Bounds from closed walks for the attractive Hubbard model on a two-dimensional net with four-rings and three sites per cell at n = 1

Spin-½ electrons move on an infinite two-dimensional lattice with sites A, B and C in each cell. Each cell's bonds, with the far end's cell offset in brackets, are of four types:
  α: A–B
  β: A–C, B–C(1,1)
  γ: C–C(1,0)
  δ: C–C(1,1)
Coordination numbers are 2 for A and B, and 6 for C.

  H = −Σ_bonds t T_ij + Σ_sites U d_i,

with T_ij = Σ_σ (c†_iσ c_jσ + h.c.), n_i = n_i↑ + n_i↓ and d_i = n_i↑ n_i↓. Here t = 1 and U = −8. There is n = 1 electron per site, and e is the ground-state energy per site. What do closed walks prove about e and ⟨d⟩?

Bounds are rounded outwards (lower ones down, upper ones up). Gaps come from the printed bounds, as does the percentage after “at least”, which is rounded down.

The Langer–Mattis bound. The lattice is bipartite, so averaging over particle–hole conjugation makes every ⟨n_iσ⟩ = ½. Then b_iσ = (2n_i,−σ − 1)c_iσ has {b, b†} = 1 and ⟨{c, b†}⟩ = 0, so c and b obey Pauli's principle as two orbitals would. Since d = (c†b + b†c)/4 + n_σ/2, H is quadratic in them apart from U/4 per site, and a level ε of the hopping matrix gives the block [[ε, −1], [−1, 0]] for each spin. Filling the negative levels gives
  e ≥ −2 − avg √(ε² + 4),
where avg is the mean over that matrix's spectrum. The Fermi sea in a staggered potential ±Δ, averaged over its sign, has ⟨d_i⟩ = ¼ + m_i², m_i being its staggered shift of ⟨n_i↑⟩. With |U|m² ≥ 2Δm − Δ²/|U|,
  e ≤ −2 + Δ²/8 − avg √(ε² + Δ²).

At wave vector k the levels solve ε³ + (2 cos k₁ + 2 cos(k₁ + k₂))ε² − 3ε − 2 cos k₁ = 0. Let w count the walks of j steps to each site. Then Σw², averaged over the start, is M_2j = avg ε^2j.
  From A (and likewise B), by j:
    1: 1 on B, C. Σw² = 2.
    2: 2 on A, C(1,1); 1 on B(−1,−1), C(−1,−1), C(−1,0), C(1,0). Σw² = 12.
    3: 8 on C; 4 on B; 3 on C(0,1), C(2,1); 2 on C(−2,−1), A(−1,−1), C(0,−1), A(1,1), C(2,2); 1 on B(−2,−2), C(−2,−2), B(−2,−1), C(−2,0), A(−1,0), B(0,−1), A(1,0), C(2,0). Σw² = 126.
    4: 22 on C(1,1); 16 on 3 sites; 12 on A; 10 on B(−1,−1); 5 on C(1,2), C(3,2); 4 on 5 sites; 3 on 8 sites; 2 on 5 sites; 1 on 8 sites. Σw² = 1726.
    5: 92 on C; 54 on C(0,1), C(2,1); 43 on C(−2,−1), C(0,−1); 40 on C(2,2); 34 on B; 26 on 5 sites; 20 on A(−1,0), A(1,0); 19 on B(−2,−1), B(0,−1); 18 on B(−2,−2); 9 on C(0,2), C(4,2); 8 on B(0,1), B(2,1); 7 on C(2,3), C(4,3); 6 on C(−4,−2), C(0,−2); 5 on 8 sites; 4 on 9 sites; 3 on 4 sites; 2 on 3 sites; 1 on 8 sites. Σw² = 26836.
  From C, by j:
    1: 1 on B(−1,−1), C(−1,−1), C(−1,0), A, C(1,0), C(1,1). Σw² = 6.
    2: 6 on C; 2 on C(−2,−1), A(−1,−1), C(0,−1), B, C(0,1), C(2,1); 1 on B(−2,−2), C(−2,−2), B(−2,−1), C(−2,0), A(−1,0), B(0,−1), A(1,0), A(1,1), C(2,0), C(2,2). Σw² = 70.
    3: 14 on C(−1,−1), C(1,1); 13 on C(−1,0), C(1,0); 8 on B(−1,−1), A; 3 on 12 sites; 2 on 6 sites; 1 on 10 sites. Σw² = 1000.
    4: 70 on C; 38 on 4 sites; 24 on C(−2,−2), C(2,2); 22 on 4 sites; 16 on 6 sites; 6 on 4 sites; 5 on 4 sites; 4 on 12 sites; 3 on 8 sites; 2 on A(−3,−3), B(2,2); 1 on 10 sites. Σw² = 15826.
Carried on to j = 6, this gives M_2 = (2 × 2 + 6)/3 = 10/3, M_4 = (2 × 12 + 70)/3 = 94/3, M_6 = (2 × 126 + 1000)/3 = 1252/3, M_8 = (2 × 1726 + 15826)/3 = 6426, M_10 = 106480 and M_12 = 5530036/3.

In x = ε², the square root has negative even derivatives and positive odd ones. So Gauss's quadrature overestimates its mean, and Radau's, with an extra node at x = 0, underestimates it.
  One Gauss node, at M_2: e ≥ −2 − √(10/3 + 4) ≥ −4.7081.
  One Radau node, at M_4/M_2 = 9.4 with weight M_2²/M_4 = 50/141, and Δ = 3.7: −2 + 1.71125 − (91/141) × 3.7 − (50/141)√(9.4 + 13.69) gives e ≤ −4.3806.
More nodes are zeros of the orthogonal polynomials P_(j+1) = εP_j − a_j P_(j−1), with a_j = 10/3, 91/15, 2763/455, 411575/83811, ≈5.3216, ≈5.3432. Numbers marked ≈ are rounded from exact fractions, which the later steps use. An equation with ≈ has rounded coefficients, and the nodes solve the exact one. Each sum is of weight × square root, and its bound is certified from unrounded values.
  Gauss, to M_6: 91x² − 1408x + 1842 = 0 at 1.44277 and 14.02975; 0.84980 × 2.33297 + 0.15020 × 4.24615 ≈ 2.62033, so e ≥ −4.6204.
  Radau, to M_8, Δ = 3.7: 921x² − 18773x + 61157 = 0 at 4.070635 and 16.312644; 0.448654 × 3.700000 + 0.462390 × 4.214337 + 0.088956 × 5.477467 ≈ 4.095941, so e ≤ −4.3846.
  Gauss, to M_10: x³ − 25.705x² + 148.74x − 107.72 ≈ 0 at 0.84298, 7.25940 and 17.60253; 0.70901 × 2.20068 + 0.23074 × 3.35550 + 0.06025 × 4.64785 ≈ 2.61459, so e ≥ −4.6146.
  Radau, to M_12, Δ = 3.7: x³ − 31.048x² + 257.65x − 462.52 ≈ 0 at 2.47383, 10.14509 and 18.42918; 0.34417 × 3.70000 + 0.47962 × 4.02043 + 0.13286 × 4.88212 + 0.04335 × 5.66738 ≈ 4.09603, so e ≤ −4.3847.
Walks of 16, 24 or 32 steps give −4.6140 ≤ e ≤ −4.3847, in <0.1 s. By Radau's rule the lower formula is at most −4.6139.

Anderson's bound instead spreads one cell of H − μN over equivalent terms of an operator h on the sites A00 B00 C00 C10 C11 C21, numbered from 1, and takes its lowest level over all particle numbers. Sites are named by position, so B10 is site B of cell (1,0). The best weights, at μ = −4, round to
  h = −T_12 − 2(T_13 + T_25)/2 − (T_34 + T_56)/2 − 0.93 T_35 − 0.07 T_46 − 16(d_1 + d_2)/2 − 8.52(d_3 + d_5)/2 + 0.52(d_4 + d_6)/2 + 8(n_1 + n_2)/2 + 4.26(n_3 + n_5)/2 − 0.26(n_4 + n_6)/2.
With 0, 1, 2, … electrons the lowest levels are about 0.00, −0.39, −1.47, −1.64, −1.93, −2.044, −2.093, −2.044, −1.93, −1.64, −1.47, −0.39, 0.00. The proved minimum gives e ≥ [−2.0932 − 4 × 3]/3 ≥ −4.6978. A separate certificate, not shown, has less rounded coefficients, and its own minimum over all particle numbers gives −4.6959.
Below, U varies, and the best bounds' gap is relative to U/2 minus the upper bound.
U | Langer–Mattis | cluster | upper bound | gap
−2 | −2.1002 | −2.3812 | −1.9754 | 13%
−4 | −2.8772 | −3.0606 | −2.6621 | 32%
−8 | −4.6140 | −4.6959 | −4.3847 | 60%
−16 | −8.3719 | −8.4014 | −8.2037 | 83%
−32 | −16.2014 | −16.2117 | −16.1035 | 95%
The cluster is better in no row. At large |U| the two formulas tend to U/2 − (20/3)/|U| and U/2 − (10/3)/|U|.

At U = −8, a matrix-product state of bond dimension 120 on independent strips improves the upper bound to −4.4158, so at least 13% of the gap between the two 32-step bounds lies on the upper side. Thus −4.6140 ≤ e ≤ −4.4158. The lower bound comes from walks of 32 steps, by a separate certificate that is not shown. Since e is concave in U with slope ⟨d⟩, the chord to U = −2 gives ⟨d⟩ ≥ (−2.1002 + 4.4158)/6 ≥ 0.385, and that to U = −32 gives ⟨d⟩ ≤ (−4.4158 + 16.2014)/24 ≤ 0.492. Uncertified, the lower formula's slope is 0.452, and the best trial state has 0.457.